Electron capture from hydrogen (n = 3) into F⁸⁺ (n = 18)

An electron in ℝ³ has H = −½Δ − 9/r_A − 1/r_B in atomic units, with A and B fixed R apart. In ξ = (r_A+r_B)/R and η = (r_B−r_A)/R, the level 18wδ of FH⁹⁺ has axial angular momentum m = 2, no node in ξ and 15 nodes in η, and 19xδ has one more in η (the names are those of the united atom). How close do their energies E come for 90 ≤ R ≤ 115?

Bounds are rounded outwards (lower ones down, upper ones up). Percentages and the tables' bounds on the gap come from the printed numbers.

A's n = 18 parabolic state with n₁ = 0, n₂ = 15 has E ≈ −1/8 − 1/R − 45/R² − 2054/R³, and B's n = 3 state with n₂ = 0 has E ≈ −1/18 − 9/R + 324/R³. To order 1/R these uncertified curves meet at 8/(5/72) = 115, and with all their terms at 106. Their combinations have 15 + 0 = 15 or 16 nodes in η.

With E = −2p²/R², 2r_Ar_B(H−E) is the sum of X = −∂(ξ²−1)∂ + 4/(ξ²−1) + p²(ξ²−1) − 10Rξ on ξ > 1 and Y = −∂(1−η²)∂ + 4/(1−η²) + p²(1−η²) − 8Rη on |η| < 1. Both levels use X's lowest eigenvalue α, with Y's 16th or 17th β. Those never coincide, so 18wδ and 19xδ can't cross. As α + β grows with p and vanishes at a level, the level is above a trial energy exactly when α + β > 0 there. On Laguerre and Legendre series, X and Y are diagonal plus a sum of squares. Dropping the squares beyond a cut gives exact floors under α and β, and zeroing the coefficients beyond it gives ceilings.
At R = 104.1 and p = 27.76, 18wδ has α ≤ −938.17 and β ≤ 938.07, so α + β ≤ −0.1, and 19xδ has α ≥ −938.18 and β ≥ 938.28, so α + β ≥ 0.1. In Y, 770.6(1−η²) − 832.8η crests at η = −0.54 with the value 995.6, 57.5 above 18wδ's β ≈ 938.1, so the electron has to tunnel from B to A.

At 104.1, cuts at N Laguerre and L Legendre terms give:
N | L | 18wδ | 19xδ | apart by at least | time
3 | 35 | [−0.215, −0.142] | [−0.207, −0.133] | overlap | 60 ms
4 | 38 | [−0.176, −0.142] | [−0.158, −0.138] | overlap | 60 ms
4 | 41 | [−0.1447, −0.1422] | [−0.1424, −0.1414] | overlap | 60 ms
4 | 45 | [−0.14240, −0.14224] | [−0.14232, −0.14217] | overlap | 70 ms
5 | 49 | [−0.1422589, −0.1422570] | [−0.1421868, −0.1421849] | 0.0000702 | 70 ms
6 | 49 | [−0.1422573, −0.1422570] | [−0.1421853, −0.1421850] | 0.0000717 | 70 ms

From 90 to 115 the two trade places. The last column has each one's probability (uncertified) of being on B's side of the crest in Y's potential.
R | 18wδ | 19xδ | gap ≤ | on B
90 | [−0.1561, −0.1560] | [−0.1484, −0.1483] | 0.0078 | 0.99, 0.05
103.8 | [−0.14249, −0.14248] | [−0.14231, −0.14230] | 0.00019 | 0.95, 0.05
104 | [−0.142325, −0.142324] | [−0.142234, −0.142233] | 9.2×10⁻⁵ | 0.79, 0.21
104.1 | [−0.14225713, −0.14225712] | [−0.14218510, −0.14218509] | 7.21×10⁻⁵ | 0.50, 0.51
104.2 | [−0.142208, −0.142207] | [−0.142120, −0.142119] | 8.9×10⁻⁵ | 0.20, 0.80
104.4 | [−0.14214, −0.14213] | [−0.14197, −0.14196] | 0.00018 | 0.04, 0.96
115 | [−0.1395, −0.1394] | [−0.1340, −0.1339] | 0.0056 | <0.01, >0.99

A table says nothing between its rows, but the product RE falls as R grows, by the virial theorem. So on a stretch [x, y] the gap is at least (y × 19xδ's floor at y − x × 18wδ's ceiling at x)/y. For instance,
on [110.7, 115], (110.7×0.1404 − 115×0.134)/115 ≥ 0.00115;
on [108.1, 110.7], (108.1×0.141 − 110.7×0.1371)/110.7 ≥ 0.000588;
on [106.6, 108.1], (106.6×0.1414 − 108.1×0.139)/108.1 ≥ 0.000437;
on [104.113, 104.135], (104.113×0.142249 − 104.135×0.142164)/104.135 ≥ 5.49×10⁻⁵;
on [104.092, 104.113], (104.092×0.142261 − 104.113×0.142178)/104.113 ≥ 5.43×10⁻⁵;
on [104.069, 104.092], (104.069×0.142276 − 104.092×0.14219)/104.092 ≥ 5.45×10⁻⁵;
on [96, 99.5], (96×0.1496 − 99.5×0.1438)/99.5 ≥ 0.000537;
on [90, 96], (90×0.156 − 96×0.1453)/96 ≥ 0.000950.
28 stretches prove a gap of at least 5.00×10⁻⁵, 41 stretches (2.5 s) prove 6.50×10⁻⁵, and 87 stretches (6.7 s) prove 7.10×10⁻⁵. So the least gap is in [7.10×10⁻⁵, 7.21×10⁻⁵], which fixes it to 1.5%; its top end is 0.13% of hydrogen's n = 3 binding energy.

The slopes of the two series differ by 8/R² − 90/R³ − 7134/R⁴ = 0.000599 at R = 104. With that, Landau–Zener theory (no bound) gives even odds of capture in one passage at the radial speed π(7.21×10⁻⁵)²/(2 ln 2 × 0.000599) = 2.0×10⁻⁵.